Pair binding on a complete bipartite graph of 2 and 6 sites in the repulsive Hubbard model, over a range of U

The eight sites have one orbital each, and the 12 bonds are 2–3, 1–3, 1–4, 1–5, 1–6, 1–7, 1–8, 2–4, 2–5, 2–6, 2–7 and 2–8. The Hamiltonian is H = −t Σ hᵢⱼ + U Σ nᵢ↑nᵢ↓, where hᵢⱼ = Σσ (c†ᵢσ cⱼσ + h.c.) hops along a bond. Here t = 1, so energies are in units of t.

E(N) is the lowest energy of this finite model with N electrons, and Δ = E(4) + E(2) − 2E(3) is negative when a pair binds. What is its sign throughout 12 ≤ U ≤ 24?

Lower bounds are rounded down, and intervals where Δ's sign is proved are rounded inwards. Percentages come from the printed intervals.

The one-electron levels are ±3.464 and 0 (six times), so three free electrons leave an open shell, with one in the six orbitals at 0. Values on a grid prove nothing in between, but each E is a minimum of functions linear in U, and so is concave. It therefore lies above the chord through any two lower bounds, between their points, and below the straight line ⟨H(U)⟩ of any one trial state, whose slope is that state's number of doubly occupied sites. The lower bounds below come from verified Cholesky factorizations (the numbers of multiplets are 64 for N = 2, 224 for N = 3 and 784 for N = 4; 0.2 s in all), and the lines from the lowest state at each point, rounded upwards.

U | E(2) ≥ | line above E(2) | E(3) ≥ | line above E(3) | E(4) ≥ | line above E(4)
12 | −6.1157 | −6.4228 + 0.0257U | −5.8580 | −6.2099 + 0.0294U | −5.6290 | −6.0223 + 0.0328U
16 | −6.0317 | −6.3073 + 0.0173U | −5.7629 | −6.0706 + 0.0193U | −5.5235 | −5.8625 + 0.0212U
19.5 | −5.9796 | −6.2298 + 0.0129U | −5.7052 | −5.9803 + 0.0142U | −5.4603 | −5.7606 + 0.0155U
24 | −5.9305 | −6.1528 + 0.0093U | −5.6517 | −5.8925 + 0.0101U | −5.4021 | −5.6628 + 0.0109U

The lines above the mean of E(2) and E(4) from U = 19.5 and 24 meet at U ≈ 21.317, at a height of −5.6925. The rival chord, under E(3), is at −5.6836 there and clears both ends too, so Δ < 0 on that whole interval. The points were chosen one at a time, each near the middle of a long stretch that was still open. Using every interval's chords and the lines from its two ends, they decide this much:

point added | proved | share of the range left open
12 and 24 | Δ < 0 on (12, 13.12) and (22.07, 24) | 75%
16 | Δ < 0 on (12, 18.61) and (20.4, 24) | 15%
19.5 | Δ < 0 on (12, 24) | 0%

Repulsion alone thus binds a pair here: at U = 16, two copies of the cluster gain at least 0.0280 (in units of t) by holding 2 and 4 electrons instead of 3 each.